Random pinning in a harmonic square bilayer: the zero-point energy

Atoms of mass 1 on the infinite square bilayer (one layer directly above the other) have one displacement x each. A site has 4 in-plane bonds and 1 interlayer bond. A bond costs ½K(x_i − x_j)², with K = 1 (in-plane) and 1 (interlayer), and each site has a tether x². Independently, with probability 3/4, each tether has its stiffness multiplied by 16.
Bound the quantum ground-state energy per atom, e, with ħ = 1.

Bounds and ranges, including those in percent, are rounded outwards (lower ends down, upper ends up). Gaps and other percentages come from the printed bounds.

Let ξ = 1 or 16 be the factor on a tether's stiffness, so that ξ_k = ⟨ξᵏ⟩ = 49/4, 769/4, 12289/4, 196609/4. With D the force-constant matrix in mass-weighted coordinates, e = ½ tr √D per atom. This is 1.304377 to 1.304378 if every ξ = 1, and 3.039988 to 3.039989 if every ξ = 16. It is jointly concave in the ξ's and, as a trace norm, jointly convex in their square roots. By Jensen's inequality, the uniform crystal with ξ = 49/4 gives e ≤ 2.714, and that with ξ = 169/16 = ⟨√ξ⟩² gives e ≥ 2.553. Raising one ξ lowers D^(−1/2), and with it the slope of e in any other, so e is also concave in the probability. Two pure domains thus give e ≥ 1/4 × 1.304377 + 3/4 × 3.039988 ≥ 2.606.

At most μ₀ = 1 mode per atom can have ω > 0. The moments μ_k = tr Dᵏ per atom are sums over closed walks on the atoms. Staying has the weight (5 + 2ξ)/m, and stepping along a bond −K/m. Using one tether j times brings a factor ξ_j:
μ₁ = 5 + 2ξ₁ = 59/2
μ₂ = 30 + 20ξ₁ + 4ξ₂ = 1044
μ₃ = 200 + 180ξ₁ + 60ξ₂ + 8ξ₃ = 38518
μ₄ = 1436 + 1600ξ₁ + 680ξ₂ + 40ξ₁² + 160ξ₃ + 16ξ₄ = 2871529/2

Now 2e sums ω over the modes, and μ_k sums ω²ᵏ. By Hölder's inequality, e ≤ ½√(μ₀μ₁) ≤ 2.7157 and e ≥ ½√(μ₁³/μ₂) ≥ 2.4794. Polynomials that are nonnegative for ω ≥ 0 and have no odd power beyond ω, summed over the modes, do better:
(ω − 3)²(ω − 6)²(ω² + 18ω + 99) = ω⁶ − 108ω⁴ + 6075ω² − 26244ω + 32076 ≥ 0, so 52488e ≤ 32076μ₀ + 6075μ₁ − 108μ₂ + μ₃, or e ≤ 2.6112.
ω(ω − 3)²(ω − 6)²(11ω³ + 198ω² + 1251ω + 2916) = 11ω⁸ − 1026ω⁶ + 33291ω⁴ − 539460ω² + 944784ω ≥ 0, so 1889568e ≥ 539460μ₁ − 33291μ₂ + 1026μ₃ − 11μ₄, or e ≥ 2.5848.

Such polynomials with n double roots need the moments up to μ_2n, and the best roots are Gauss nodes. The moments are exact, from an expansion in the fluctuations of ξ with the listed number of terms.
n | μ_2n/μ_(2n−1) | terms | e ≥ | e ≤ | gap/upper bound | seconds from n − 1 to n
2 | 37.3 | 29 | 2.5911 | 2.6099 | 0.72% | 0.001
3 | 37.5 | 103 | 2.60690 | 2.60844 | 0.059% | 0.002
4 | 37.7 | 348 | 2.60772 | 2.60822 | 0.019% | 0.003
5 | 37.9 | 1144 | 2.608154 | 2.608189 | 0.0013% | 0.005
6 | 38.1 | 3686 | 2.608171 | 2.608187 | 0.00061% | 0.01
7 | 38.3 | 11704 | 2.608184 | 2.608186 | 0.000077% | 0.04
In all, 2.608184 ≤ e ≤ 2.608186.

The random mixture lies 0.080% to 0.081% above two pure domains. At other probabilities, with n = 11:
probability | μ₁ | μ₂ | e ≥ | e ≤ | excess over domains
0.1 | 10 | 186 | 1.479042 | 1.479043 | 0.074% to 0.075%
0.25 | 14.5 | 384 | 1.740523 | 1.740524 | 0.128% to 0.130%
0.5 | 22 | 714 | 2.175069 | 2.175070 | 0.132% to 0.133%
0.9 | 34 | 1242 | 2.867419 | 2.867420 | 0.034% to 0.035%